The Neumann gap of a polyomino of 22 squares

· · · · A · ·
· B · C D E ·
· F G H I J K
L M N O P · ·
Q R S · · · ·
· T U V · · ·

With ∂ψ/∂n = 0 on the boundary of these 22 unit squares, the continuum −∇² has λ₁ = 0. Bound λ₂. Refine the bounds with high-order elements.

Bounds are rounded outwards (lower ones down, upper ones up). Widths come from the printed bounds.

Let m be the mean of ψ on a square. Over adjacent pairs, Σ(m − m′)² ≤ ∫|∇ψ|², and the variance within the squares is at most ∫|∇ψ|²/π². Adding the variances between and within them gives 1/λ₂ ≤ 1/a + 1/π², where a is the gap of the squares' graph Laplacian.

Dropping DI, EJ, MN, NO, OP, QR, RS and TU leaves a tree. Join every pair of squares by its path. By Cauchy–Schwarz, 22/a is at most the largest total length of the paths through one link.

link | smaller side | sizes | each side's summed distances to it | total length
GH | ACDEHIJKOP | 10, 12 | 18, 29 | 10×12 + 12×18 + 10×29 = 626
FG | BFLMQRT | 7, 15 | 12, 38 | 7×15 + 15×12 + 7×38 = 551
FM | LMQRT | 5, 17 | 6, 54 | 5×17 + 17×6 + 5×54 = 457
GN | NSUV | 4, 18 | 6, 47 | 4×18 + 18×6 + 4×47 = 368
CH | ACDE | 4, 18 | 5, 50 | 4×18 + 18×5 + 4×50 = 362
HI | IJKP | 4, 18 | 4, 51 | 4×18 + 18×4 + 4×51 = 348
NS | SUV | 3, 19 | 3, 65 | 3×19 + 19×3 + 3×65 = 309
CD | ADE | 3, 19 | 2, 68 | 3×19 + 19×2 + 3×68 = 299
SU | UV | 2, 20 | 1, 84 | 2×20 + 20×1 + 2×84 = 228
LM | LQ | 2, 20 | 1, 74 | 2×20 + 20×1 + 2×74 = 208
MR | RT | 2, 20 | 1, 74 | 2×20 + 20×1 + 2×74 = 208
IJ | JK | 2, 20 | 1, 70 | 2×20 + 20×1 + 2×70 = 200
UV | V | 1, 21 | 0, 104 | 21 + 104 = 125
LQ | Q | 1, 21 | 0, 94 | 21 + 94 = 115
RT | T | 1, 21 | 0, 94 | 21 + 94 = 115
JK | K | 1, 21 | 0, 90 | 21 + 90 = 111
AD | A | 1, 21 | 0, 88 | 21 + 88 = 109
DE | E | 1, 21 | 0, 88 | 21 + 88 = 109
IP | P | 1, 21 | 0, 72 | 21 + 72 = 93
BF | B | 1, 21 | 0, 64 | 21 + 64 = 85
HO | O | 1, 21 | 0, 58 | 21 + 58 = 79

So a ≥ 11/313 and λ₂ ≥ 0.0350. The full Laplacian has the diagonal (1, 1, 2, 4, 2, 3, 3, 4, 4, 3, 1, 2, 4, 4, 3, 2, 2, 4, 3, 2, 3, 1). With 0.13 taken off it, the pivots are 0.870, 0.870, 1.87, 2.19, 1.41, 1.72, 2.29, 2.73, 2.62, 1.39, 0.153, 1.87, 2.55, 2.55, 1.07, −4.41, 1.22, 2.23, 2.02, 1.29, 1.15, 0.0027. Only P's is negative, so a > 0.13 and λ₂ ≥ 0.128. From above, try a bilinear ψ with these corner values:

  ·   ·   ·   ·  18  18   ·   ·
  ·  −7  −7  12  15  18  19   ·
  ·  −7  −5   6  12  17  20  22
−14 −11  −6   1   8  14  20  22
−14 −13 −11  −5   7  10   ·   ·
−15 −15 −15 −16 −19   ·   ·   ·
  · −17 −17 −18 −18   ·   ·   ·

Summed from A to V, ∫|∇ψ|² = (36 + 16 + 252 + 124 + 28 + 120 + 556 + 376 + 256 + 144 + 24 + 34 + 156 + 436 + 640 + 168 + 16 + 64 + 424 + 24 + 30 + 24)/6 = 658, ∫ψ² = (10728 + 1528 + 4680 + 8710 + 12334 + 1950 + 310 + 1828 + 5980 + 11412 + 15888 + 6100 + 3858 + 1210 + 586 + 3504 + 7318 + 6592 + 5170 + 9228 + 9816 + 11352)/36 = 23347/6 and ∫ψ = 1/4. Without its mean, ψ gives λ₂ ≤ 0.170. On triangles of diameter h, Crouzeix–Raviart elements with Liu's correction, and conforming linear ones, give these lower and upper bounds:

h | edges | lower | upper | width/upper | time
1 | 147 | 0.139 | 0.171 | 19% | 10 ms
1/2 | 558 | 0.147 | 0.160 | 8.1% | 20 ms
1/4 | 2172 | 0.1512 | 0.1560 | 3.1% | 60 ms
1/8 | 8568 | 0.1526 | 0.1545 | 1.2% | 0.3 s (also bounding λ₃ to λ₆)

The finest mesh also proves λ₃ ≥ ρ = 0.456. For a normalized trial state u of energy Λ < ρ and a field σ with div σ = −Λu and σ·n = 0 on the walls, let η² = ∫|σ − ∇u|². Lehmann–Goerisch gives 1/λ₂ ≤ 1/Λ + ρη²/(Λ²(ρ − Λ)).

degree | triangles | η² | lower | upper Λ | width/upper | time
2 | 88 | 0.00362 | 0.1507 | 0.15611 | 3.5% | 20 ms
3 | 328, graded | 4.75×10⁻⁵ | 0.153521 | 0.15359355 | 0.047% | 50 ms
4 | 568, graded | 1.3×10⁻⁶ | 0.1535585 | 0.15356052 | 0.0013% | 0.1 s